Thermal magnetization of the spin-½ XY ferromagnet in a field on the chain at T = 3

The infinite chain has a site at each integer. Bonds join sites that differ by 1. Each site has Pauli matrices X, Y, Z, and H is the sum of −XᵢXⱼ − YᵢYⱼ over bonds and −Zᵢ over sites. Bound ⟨Z₁⟩, where spin 1 is on the site at 0, in any equilibrium state at temperature T = 3 that has all of H's symmetries.

Bounds are rounded outwards (lower ones down, upper ones up), unless marked "about". Gaps come from the printed numbers.

In equilibrium no local operator a can lower the free energy, which gives the energy–entropy balance ⟨a†[H,a]⟩/T ≥ ⟨a†a⟩ ln(⟨a†a⟩/⟨aa†⟩). The right side is convex, and so at least its tangent (1 + t)⟨a†a⟩ − c⟨aa†⟩ whenever c ≥ eᵗ.

Let spins 2, 3 and 4 be those at positions 1, −1 and 2. Then [H, X₁] = 2iZ₁Y₂ + 2iZ₁Y₃ − 2iY₁ and [H, Z₁] = 2iY₁X₂ + 2iY₁X₃ − 2iX₁Y₂ − 2iX₁Y₃, and so on. Symmetry, with complex conjugation, reduces the averages needed below to m₁ = ⟨Z₁⟩, m₂ = ⟨X₁X₂⟩, m₃ = ⟨Z₁Z₂⟩, m₄ = ⟨Z₁X₂X₃⟩, m₅ = ⟨X₂X₃⟩ and m₆ = ⟨X₁X₂Z₃⟩. Each inequality is scaled to whole numbers.

For a lower bound:
a = Z₂ + X₁X₂ + Y₁Y₂ + Z₁Z₂ has ⟨a†a⟩ = 4 + 2m₁ − 4m₂ − 2m₃, ⟨aa†⟩ = 4 + 2m₁ − 4m₂ − 2m₃ and ⟨a†[H,a]⟩ = 24m₂ − 8m₄ − 16m₅ + 8m₆, and with t = 0, c = 1 gives 3m₂ − m₄ − 2m₅ + m₆ ≥ 0.
a = Z₂ + X₁X₂ + Z₁ + Z₁Z₂ has ⟨a†a⟩ = 4 + 4m₁ − 2m₂ + 2m₃, ⟨aa†⟩ = 4 + 4m₁ − 2m₂ + 2m₃ and ⟨a†[H,a]⟩ = 4m₁ + 20m₂ − 8m₄ − 8m₅ + 16m₆, and with t = 0, c = 1 gives m₁ + 5m₂ − 2m₄ − 2m₅ + 4m₆ ≥ 0.
a = X₂ + iY₂ + X₁ + iY₁ has ⟨a†a⟩ = 4 − 4m₁ + 4m₂, ⟨aa†⟩ = 4 + 4m₁ + 4m₂ and ⟨a†[H,a]⟩ = −8 + 16m₁ + 8m₂ − 8m₃ + 8m₄, and with t = 0, c = 1 gives −1 + 5m₁ + m₂ − m₃ + m₄ ≥ 0.
a = X₂ + iY₂ + X₁Z₂ + iY₁Z₂ has ⟨a†a⟩ = 4 − 4m₁ + 4m₂, ⟨aa†⟩ = 4 + 4m₁ − 4m₂ and ⟨a†[H,a]⟩ = 16m₂ + 8m₅ − 8m₆, and with t = 1/2, c = 5/3 gives 1 + 19m₁ − 11m₂ + 4m₅ − 4m₆ ≥ 0.
a = X₂ + iY₂ + X₁Z₂ + iZ₁Y₂ has ⟨a†a⟩ = 4 + 2m₂ − 2m₃, ⟨aa†⟩ = 4 + 4m₁ − 2m₂ + 2m₃ and ⟨a†[H,a]⟩ = 4m₁ + 20m₂ + 4m₃ − 4m₄ + 4m₅ + 4m₆, and with t = 1/2, c = 5/3 gives 2 + 24m₁ + m₂ + 23m₃ − 4m₄ + 4m₅ + 4m₆ ≥ 0.
Added with weights 13, 3, 23, 7, 1, these make −14 + 275m₁ + m₂ + m₆ ≥ 0. As no m exceeds 1 in size, m₁ ≥ 12/275, about 0.044.

For an upper bound:
a = Z₂ + Z₁ − Z₁Z₂ has ⟨a†a⟩ = 3 − 4m₁ + 2m₃, ⟨aa†⟩ = 3 − 4m₁ + 2m₃ and ⟨a†[H,a]⟩ = 16m₂ − 16m₆, and with t = 0, c = 1 gives m₂ − m₆ ≥ 0.
a = X₂ + X₁Z₂ − iY₁ − iZ₁Y₂ has ⟨a†a⟩ = 4 + 4m₃, ⟨aa†⟩ = 4 − 4m₃ and ⟨a†[H,a]⟩ = 16m₂, and with t = 1/4, c = 9/7 gives 3 + 112m₂ − 213m₃ ≥ 0.
a = X₁X₂ − iX₁Y₂ − iY₁X₂ − Y₁Y₂ has ⟨a†a⟩ = 4 + 8m₁ + 4m₃, ⟨aa†⟩ = 4 − 8m₁ + 4m₃ and ⟨a†[H,a]⟩ = 16 + 32m₁ + 16m₂ + 16m₃ + 16m₆, and with t = 3/2, c = 9/2 gives 5 − 17m₁ + 2m₂ + 5m₃ + 2m₆ ≥ 0.
a = X₂ − X₁ + iY₁Z₂ − iZ₁Y₂ has ⟨a†a⟩ = 4 + 4m₃, ⟨aa†⟩ = 4 − 8m₂ − 4m₃ and ⟨a†[H,a]⟩ = 8 + 16m₁ + 16m₂ + 8m₃, and with t = 3/2, c = 9/2 gives 8 + 4m₁ − 23m₂ − 19m₃ ≥ 0.
Added with weights 328, 1, 164, 33, these make 1087 − 2656m₁ + 9m₂ − 20m₃ ≥ 0. As no m exceeds 1 in size, m₁ ≤ 279/664, about 0.420.

Imposing this for every a on k connected sites, at 12 equally spaced t up to ±1.375, with stationarity and positive density matrices on k + 1 sites, is a semidefinite program. Gaps are relative to a 14-site cluster's uncertified 0.27.
k | shapes of k sites | unknown averages | m₁ ≥ | m₁ ≤ | gap | time
1 | 1 | 3 | −0.155 | 0.504 | 244% | 0.4 s
2 | 1 | 8 | 0.110 | 0.401 | 108% | 0.1 s
3 | 1 | 23 | 0.183 | 0.350 | 62% | 0.9 s
4 | 1 | 71 | 0.217 | 0.318 | 37% | 34 s

At k = 3, the range is [−1.000, 1.000] without the balance inequalities, [0.175, 0.525] with only the negative t, [0.154, 0.350] with only the positive t, and [0.177, 0.361] with four t up to ±1.125. Leaving out stationarity changes neither end by as much as 0.001. At other temperatures, with the t spaced to suit, it is [0.075, 0.088] at T = 12, [0.131, 0.183] at T = 6, [0.169, 0.527] at T = 3/2 and [0.092, 0.609] at T = 3/4.